Josephson array with an opposing second harmonic on the hexagonal close-packed lattice: moment bootstrap

On the infinite hexagonal close-packed lattice, each site has a phase θ and an integer charge n = −i∂/∂θ. A site has 6 in-plane bonds and 6 interlayer bonds. With θ_ij = θ_i − θ_j,
H = ½ Σ n_i² − 0.2 Σ_in-plane cos θ_ij + 0.1 Σ_in-plane cos 2θ_ij − 0.2 Σ_interlayer cos θ_ij + 0.1 Σ_interlayer cos 2θ_ij.
Bound the ground-state energy per site, e.

Bounds and proved ranges are rounded outwards (lower ends down, upper ends up). Gaps come from the rounded bounds.

A first lower bound is an uncertainty relation. Let C + iS = 0.2 Σ_in-plane exp i(θ − θ_j) + 0.2 Σ_interlayer exp i(θ − θ_j) around a site, so that C² + S² ≤ 5.76. For A = n − i(0.4)S, A†A ≥ 0 reads n² ≥ 0.4C − 0.16S². Bounding each cos 2θ_ij by ±1, a site's energy is at least ½n² − ½C − 0.6 ≥ 0.08C² − 0.3C − 1.0608, so e ≥ −1.34205.

Trial states give the upper bounds −0.3997 from a mean-field product with |⟨exp iθ⟩| = 0.76; −0.4013 from a product of clusters of 4 sites.

The bootstrap works with the moments of a large periodic lattice's ground state, which stays a ground state when averaged over the space group, complex conjugation, the global phase and (θ, n) → (−θ, −n). Let 1 be a neighbour of site 0 across an in-plane bond and 2 be a neighbour across an interlayer bond, with a prime for another such neighbour, and average over the choices. Products are Weyl-ordered. Then
e = ½⟨n²⟩ − 0.6⟨cos(θ₀ − θ₁)⟩ − 0.6⟨cos(θ₀ − θ₂)⟩ + 0.3⟨cos(2θ₀ − 2θ₁)⟩ + 0.3⟨cos(2θ₀ − 2θ₂)⟩.
Minimizing this under constraints that the ground state obeys gives a lower bound. For any operators O, the matrix ⟨O†O′⟩ is positive (positivity), and ⟨[H, O]⟩ = 0 (stationarity). As no O can lower the energy, the matrix G(O, O′) = ½⟨O†[H, O′] + O′†[H, O]⟩ is positive too (stability). For example,
⟨[H, n₀ exp i(θ₀ − θ₁)]⟩ = −0.1 + 0.1⟨cos(θ₀ − θ₁)⟩ − ½⟨cos(θ₁ − θ₁′)⟩ − 0.6⟨cos(θ₁ − θ₂)⟩ − ⟨n₀n₁ cos(θ₀ − θ₁)⟩ + ⟨n₀² cos(θ₀ − θ₁)⟩ + 0.1⟨cos(2θ₀ − 2θ₁)⟩ − 0.1⟨cos(3θ₀ − 3θ₁)⟩ + ½⟨cos(θ₀ + θ₁ − 2θ₁′)⟩ + 0.6⟨cos(θ₀ + θ₁ − 2θ₂)⟩ + ½⟨cos(2θ₀ − θ₁ − θ₁′)⟩ + 0.6⟨cos(2θ₀ − θ₁ − θ₂)⟩ − ½⟨cos(3θ₀ − θ₁ − 2θ₁′)⟩ − 0.6⟨cos(3θ₀ − θ₁ − 2θ₂)⟩ = 0
⟨[H, n₀ exp i(θ₀ − θ₂)]⟩ = −0.1 + 0.1⟨cos(θ₀ − θ₂)⟩ − 0.6⟨cos(θ₁ − θ₂)⟩ − ½⟨cos(θ₂ − θ₂′)⟩ − ⟨n₀n₂ cos(θ₀ − θ₂)⟩ + ⟨n₀² cos(θ₀ − θ₂)⟩ + 0.1⟨cos(2θ₀ − 2θ₂)⟩ − 0.1⟨cos(3θ₀ − 3θ₂)⟩ + 0.6⟨cos(θ₀ − 2θ₁ + θ₂)⟩ + ½⟨cos(θ₀ + θ₂ − 2θ₂′)⟩ + 0.6⟨cos(2θ₀ − θ₁ − θ₂)⟩ + ½⟨cos(2θ₀ − θ₂ − θ₂′)⟩ − 0.6⟨cos(3θ₀ − 2θ₁ − θ₂)⟩ − ½⟨cos(3θ₀ − θ₂ − 2θ₂′)⟩ = 0
G(n, n) = 0.6⟨cos(θ₀ − θ₁)⟩ + 0.6⟨cos(θ₀ − θ₂)⟩ − 1.2⟨cos(2θ₀ − 2θ₁)⟩ − 1.2⟨cos(2θ₀ − 2θ₂)⟩
G(exp(iθ), exp(iθ)) = 1/2
G(n exp(iθ), n exp(iθ)) = 1/8 + (3/2)⟨n²⟩ + 0.6⟨cos(θ₀ − θ₁)⟩ + 0.6⟨cos(θ₀ − θ₂)⟩ − 1.2⟨cos(2θ₀ − 2θ₁)⟩ − 1.2⟨cos(2θ₀ − 2θ₂)⟩
G(exp(iθ), n exp(iθ)) = 1/4 + ⟨n²⟩

The first rung is positivity for the operators 1, n₀, and n_j and exp ±iθ_0j for the 12 neighbours j of site 0. Later rungs add stationarity and stability, which grow with the moments in use, and these groups of operators (not counting any that the first rung has):
phases (26 operators): exp iθ, exp 2iθ within one step
doubles (24 operators): exp 2iθ_ij on bonds at site 0
kicks (74 operators): exp iθ_i times 1, n_i, n_j or exp iθ_ij on the same bonds
currents (48 operators): n_i exp ±iθ_ij there
Each dual certificate is checked in interval arithmetic. Its residual is controlled by a priori bounds from ⟨n²⟩ ≤ 3.7, which holds because e is at most the energy of n = 0.

Each row keeps the earlier constraints. Where there was a choice, the first column shows the gap that each candidate would leave, and the best was taken. Gaps to −0.4013 are relative to the best trial state's gain over the state n = 0, which is 0.4013.
gap if added | added | moments | largest matrix | e ≥ | gap | seconds (other candidates excluded)
– | first rung | 29 | 38 | −0.8326 | 107% | 0.03
phases 89%, doubles 23%, kicks 15%, currents 21%, stationarity 107%, stability 107% | kicks | 112 | 74 | −0.4618 | 15% | 0.07
phases 15%, doubles 15%, currents 15%, stationarity 14%, stability 15% | stationarity | 112 | 74 | −0.4565 | 14% | 0.08
phases 14%, doubles 14%, currents 14%, stability 13% | stability | 1412 | 74 | −0.4554 | 13% | 4
phases 13%, doubles 12%, currents 12% | doubles | 1421 | 74 | −0.4482 | 12% | 5
phases 12%, currents 8.8% | currents | 1663 | 110 | −0.4368 | 8.8% | 18
– | phases | 1663 | 110 | −0.4368 | 8.8% | 25
The last rung has 106 stationarity equations. Its gap is 12% without doubles, 12% without currents, 11% without stability, 9.4% without stationarity, 8.9% without kicks and still 8.8% without phases.

Some optimal moments of the first and last rungs follow. They are uncertified, and quantities at an optimum use their unrounded values. Extremizing a moment on the last rung, with the energy held below the best trial state's, proves a range for it. A dash marks a first-rung moment that isn't in e, or a range that wasn't calculated.
moment | first rung | last rung | proved range
⟨n²⟩ | 0.10 | 0.42 | 0.34 to 0.56
⟨cos(θ₀ − θ₁)⟩ | 0.38 | 0.59 | 0.49 to 0.64
⟨cos(θ₀ − θ₂)⟩ | 0.38 | 0.59 | 0.47 to 0.63
⟨n₀n₁⟩ | – | −0.036 | –
⟨cos(2θ₀ − 2θ₁)⟩ | −0.705 | 0.101 | –
At the last optimum, G(exp(iθ), n exp(iθ))² ≤ G(exp(iθ), exp(iθ)) G(n exp(iθ), n exp(iθ)) reads 0.671² ≤ 0.500 × 1.22. In all, −0.4368 ≤ e ≤ −0.4013. Fitted to the last rung's moments, the operator A ≈ n₀ − 0.14i Σ_in-plane sin θ_0j − 0.14i Σ_interlayer sin θ_0j + 0.06i Σ_in-plane sin 2θ_0j + 0.06i Σ_interlayer sin 2θ_0j has ⟨A†A⟩ = 0.00020 before rounding, against 0.42 for its first term alone, so its square is a nearly tight constraint.

With kicks, stationarity, stability, doubles and currents added, at other Josephson couplings:
factor | e ≥ | trial state's e | ⟨n²⟩
1/4 | −0.028 | −0.005 | 0.01 to 0.25
1/2 | −0.140 | −0.106 | 0.15 to 0.42
2 | −1.104 | −1.061 | 0.49 to 0.70
4 | −2.507 | −2.449 | 0.62 to 0.90